Bounds on the magnetization curve of the spin-1 Heisenberg antiferromagnet on a bond-depleted simple cubic lattice, J = (1, 1, 1/4, 1/4)

Spins 1 sit on an infinite simple cubic lattice with 1/4 of its bonds removed. Its 3D cell has eight sites (A1 to A4, B1 to B4), and B3(1,0,0) is B3 shifted by (1,0,0) cells. Each cell's 18 bonds form four symmetry classes:
class 1, J₁ = 1: A1–B3(1,0,0), A2–B2, A3–B1(−1,0,0), A4–B4 (making dimers)
class 2, J₂ = 1: A1–B3, A1–B3(1,1,0), A2–B2(−1,0,0), A2–B2(0,1,0), A3–B1, A3–B1(−1,−1,0), A4–B4(1,0,0), A4–B4(0,−1,0) (making chains)
class 3, J₃ = 1/4: A1–B1, A2–B4, A3–B3, A4–B2 (making dimers)
class 4, J₄ = 1/4: A1–A2, A3–A4(−1,0,1) (making dimers)
H = Σ J Sᵢ·Sⱼ − h Σ Sᶻᵢ counts each bond once, with ħ = 1. Bound the ground-state energy per site e at every h ≥ 0, and the field h* at which all spins become polarized.

Decimal bounds and ranges are rounded outwards (lower ends down, upper ends up). Gaps and the trial energy's size come from the rounded bounds.

Let c₁, c₂, c₃, c₄ be the mean of ⟨S·S⟩ over each class, and m that of ⟨Sᶻ⟩, which by site letter is m = (1/2)m(A) + (1/2)m(B). Then e = (1/2)c₁ + c₂ + (1/8)c₃ + (1/16)c₄ − hm. A piece with total spin T has Tᶻ ≤ T, so any rising line under its levels, plotted against T, is an operator inequality in Tᶻ. Averaged over the piece's symmetry copies, it holds for these means in any state. S₁, S₂, … are a piece's spins as listed, and a sum of spins shares its letter with its quantum number.

The bond A1–B3(1,0,0) has levels −2, −1, 1 at T = 0, 1, 2, so c₁ ≥ max[−2, m(A) + m(B) − 2, 2m(A) + 2m(B) − 3].
The bond A1–B3 likewise gives c₂ ≥ max[−2, m(A) + m(B) − 2, 2m(A) + 2m(B) − 3].
The bond A1–B1 likewise gives c₃ ≥ max[−2, m(A) + m(B) − 2, 2m(A) + 2m(B) − 3].
The bond A1–A2 likewise gives c₄ ≥ max[−2, 2m(A) − 2, 4m(A) − 3].
(a) On the three-arm star {A1, B3, B3(1,0,0), B3(1,1,0)}, K = S₂+S₃+S₄ and T = S₁+K give S₁·K = (1/2)T(T+1) − (1/2)K(K+1) − 1. Its lowest level for each T is −2, −3, −4, −1, 3 at T = 0, 1, 2, 3, 4, and Tᶻ averages to m(A) + 3m(B). So
  c₁ + 2c₂ ≥ max[−4, 3m(A) + 9m(B) − 10, 4m(A) + 12m(B) − 13].
(b) On the square {A1, A3, B1, B3} (opposite corners first), K = S₁+S₂, L = S₃+S₄ and T = K+L give K·L = (1/2)T(T+1) − (1/2)L(L+1) − (1/2)K(K+1). Its lowest level for each T is −6, −5, −3, 0, 4 at T = 0, 1, 2, 3, 4, and Tᶻ averages to 2m(A) + 2m(B). So
  2c₂ + 2c₃ ≥ max[−6, 2m(A) + 2m(B) − 6, 4m(A) + 4m(B) − 7, 6m(A) + 6m(B) − 9, 8m(A) + 8m(B) − 12].
(c) On the four-arm star {A1, A2, B3, B3(1,0,0), B3(1,1,0)}, K = S₂+S₃+S₄+S₅ and T = S₁+K give S₁·K = (1/2)T(T+1) − (1/2)K(K+1) − 1. Its lowest level for each T is −2, −3, −4, −5, −1, 4 at T = 0, 1, 2, 3, 4, 5, and Tᶻ averages to 2m(A) + 3m(B). So
  c₁ + 2c₂ + c₄ ≥ max[−5, 8m(A) + 12m(B) − 17, 10m(A) + 15m(B) − 21].

Minimizing e under these, with c₁ ≤ 1, c₂ ≤ 1, c₃ ≤ 1, c₄ ≤ 1, |m(A)| ≤ 1 and |m(B)| ≤ 1, gives a broken line:
h | optimal c₁, c₂, c₃, c₄ | optimal m(A), m(B) | e ≥
0 to 3/8 | −2, −1, −2, −1 | −1, 1 | −37/16
3/8 to 5/8 | −3/2, −5/4, −5/4, −1 | −1/4, 3/4 | −71/32 − (1/4)h
5/8 to 23/8 | −4/3, −4/3, −5/6, −1 | 0, 2/3 | −13/6 − (1/3)h
23/8 to 7/2 | −17/15, −17/15, −19/30, −8/5 | 1/5, 2/3 | −451/240 − (13/30)h
7/2 to 51/8 | −1, −1, −1/2, −4/3 | 1/3, 2/3 | −79/48 − (1/2)h
51/8 to 53/8 | −1/3, −1/3, −1/6, −1 | 1/2, 5/6 | −7/12 − (2/3)h
53/8 to 55/8 | 0, 0, 0, −1/2 | 5/8, 7/8 | −1/32 − (3/4)h
above 55/8 | 1, 1, 1, 1 | 1, 1 | 27/16 − h
As e is concave in h, and its slope is at least −1, only the corners need proof, each by a positive combination of the inequalities. For example:
  h = 0: e = (1/8)c₃ + (7/16)(c₁ + 2c₂) + (1/16)(c₁ + 2c₂ + c₄) ≥ −1/4 − 7/4 − 5/16 = −37/16
  h = 7/2: e = (23/48)(c₁ − m(A) − m(B)) + (5/6)(c₂ − m(A) − m(B)) + (1/16)(c₄ − 2m(A)) + (1/48)(c₁ + 2c₂ − 3m(A) − 9m(B)) + (1/8)(c₂ + c₃ − 2m(A) − 2m(B)) ≥ −23/24 − 5/3 − 1/8 − 5/24 − 7/16 = −163/48
  h = 55/8: e = (15/32)(c₁ − 2m(A) − 2m(B)) + (15/16)(c₂ − 2m(A) − 2m(B)) + (1/8)(c₃ − 2m(A) − 2m(B)) + (1/16)(c₄ − 4m(A)) + (1/32)(c₁ + 2c₂ − 4m(A) − 12m(B)) ≥ −45/32 − 45/16 − 3/8 − 3/16 − 13/32 = −83/16

Trial states give upper bounds. In the cone state the spins have azimuth 0° at A1, 180° at A2, 0° at A3, 180° at A4, 180° at B1, 0° at B2, 180° at B3, 0° at B4 in every cell, and one polar angle θ. So e ≤ −(27/16) sin²θ + (27/16) cos²θ − h cos θ, which is least at cos θ = (4/27)h, up to 1.
State 1 has A1, A3, B2 and B4 down and the rest up: c₁ = −1, c₂ = −1, c₃ = −1, c₄ = −1 and m = 0, so e ≤ −27/16.
State 2 has all spins up: c₁ = 1, c₂ = 1, c₃ = 1, c₄ = 1 and m = 1, so e ≤ 27/16 − h.

The pieces are added one at a time below. Gaps are relative to 1.687, the size of the trial energy at h = 0. The last column is what the inequalities allow once e is at most the trial energy, before that is rounded.
h | e ≥ from bonds | with (a) | with (b) | with (c) | e ≤ | gap | m over its saturated value
0 | −3.375 | −2.375 | −2.375 | −2.313 | −1.687 (state 1) | 37% | ≤ 0.49
1 | −3.375 | −2.625 | −2.563 | −2.500 | −1.761 (cone) | 44% | ≤ 0.58
2 | −3.375 | −2.959 | −2.896 | −2.834 | −1.983 (cone) | 50% | ≤ 0.66
3 | −3.375 | −3.292 | −3.230 | −3.180 | −2.354 (cone) | 49% | 0.01 to 0.73
4 | −3.750 | −3.709 | −3.646 | −3.646 | −2.872 (cone) | 46% | 0.15 to 0.81
5 | −4.250 | −4.209 | −4.146 | −4.146 | −3.539 (cone) | 36% | 0.26 to 0.88
6 | −4.750 | −4.709 | −4.646 | −4.646 | −4.354 (cone) | 17% | 0.39 to 0.96

Above h = 55/8 the lower bound equals the polarized state's energy, so h* ≤ 55/8. The cone is lower than that state up to h = 27/4. So 6.750 ≤ h* ≤ 6.875.